Stability against breakup of charges (−1, +3, +1, −3) of masses (10, 1, 1, 1)

Four point charges move in continuous three-dimensional space, with H = Σ pᵢ²/2mᵢ + Σᵢ<ⱼ qᵢqⱼ/rᵢⱼ and ħ = 1. Particles 1 to 4 have charges −1, +3, +1, −3 and masses 10, 1, 1, 1. E is the bottom of the spectrum, at zero total momentum. Labels such as 12 name groups of particles. Is there a bound state, and by how much?

All bounds are rounded outwards (lower ones down, upper ones up). Percentages come from the printed numbers and, except the first trial function's, are rounded down.

By the HVZ theorem the continuum starts at the lowest breakup into two fragments. A trial energy proves binding only against lower bounds on those. A fragment with no attraction counts as 0, and a pair with attraction −g/r and ν = 1/mᵢ + 1/mⱼ has −g²/(2ν). Triples are bounded below by a verified local energy (Barta) or by their pairs. Upper bounds come from Gaussians or from their own breakups. Rounded outwards:
12: g = 3, ν = 1.1, energy [−4.09091, −4.09090]
13: g = 1, ν = 1.1, energy [−0.45455, −0.45454]
24: g = 9, ν = 2, energy −20.25
34: g = 3, ν = 2, energy −2.25
123: [−4.09744, −4.09090], not shown to be below its pair 12
124: [−20.27776, −20.25000], not shown to be below its pair 24
134: [−2.25570, −2.25000], not shown to be below its pair 34
234: [−20.27472, −20.25000], not shown to be below its pair 24

The breakups are:
fragments | their charges | energy
13 + 24 | 0, 0 | [−20.70455, −20.70454]
234 + 1 | +1, −1 | [−20.27472, −20.25000]
124 + 3 | −1, +1 | [−20.27776, −20.25000]
12 + 34 | +2, −2 | [−6.34091, −6.34090]
123 + 4 | +3, −3 | [−4.09744, −4.09090]
134 + 2 | −3, +3 | [−2.25570, −2.25000]
14 + 23 | −4, +4 | 0
The lowest is 13 + 24.

A first trial function is exp(−Σ aᵢⱼrᵢⱼ²), with a₁₂ = 0.014, a₁₃ = 0.23, a₂₄ = 5.7, a₃₄ = 0.0043 and the rest zero. Its kinetic energy is (3/2)Σaν ≈ (3/2)(0.014 × 1.1 + 0.23 × 1.1 + 5.7 × 2 + 0.0043 × 2) ≈ 17.52. Each ⟨1/r⟩ is √(8/(πΩ)), where Ω is the pair's resistance in a network of conductances aᵢⱼ: Ω₁₂ = 54.89, Ω₁₃ = 4.287, Ω₁₄ = 54.98, Ω₂₃ = 57.16, Ω₂₄ = 0.1753, Ω₃₄ = 57.25. The potential energy is −3 × 0.2154 − 0.7707 + 3 × 0.2152 + 3 × 0.2111 − 9 × 3.811 − 3 × 0.2109 ≈ −35.07. The total, about −17.55, is 15% short of −20.70455.

Sums of such Gaussians, with every aᵢⱼ locally optimized as a random search adds terms, under a growing cap on their widths, give in ball arithmetic the upper bounds U. Margins are relative, and rounded down.
Gaussians | U | margin below −20.70455 | seconds
1 | −17.572 | −15.2% | 0.05
3 | −20.511 | −0.935% | 0.2
8 | −20.680 | −0.119% | 0.5
20 | −20.70322 | −0.00643% | 1.1
60 | −20.70352 | −0.00498% | 2.5
200 | −20.70416 | −0.00189% | 9.4

The best U stays 3.8×10⁻⁴ above the fragments' upper bound, with ⟨r₂₃⟩ = 59 in the last trial state. So no binding is found, though these bounds don't exclude it. A separate splitting of H into triples gives E ≥ −20.772, so the binding energy is at most 0.0675.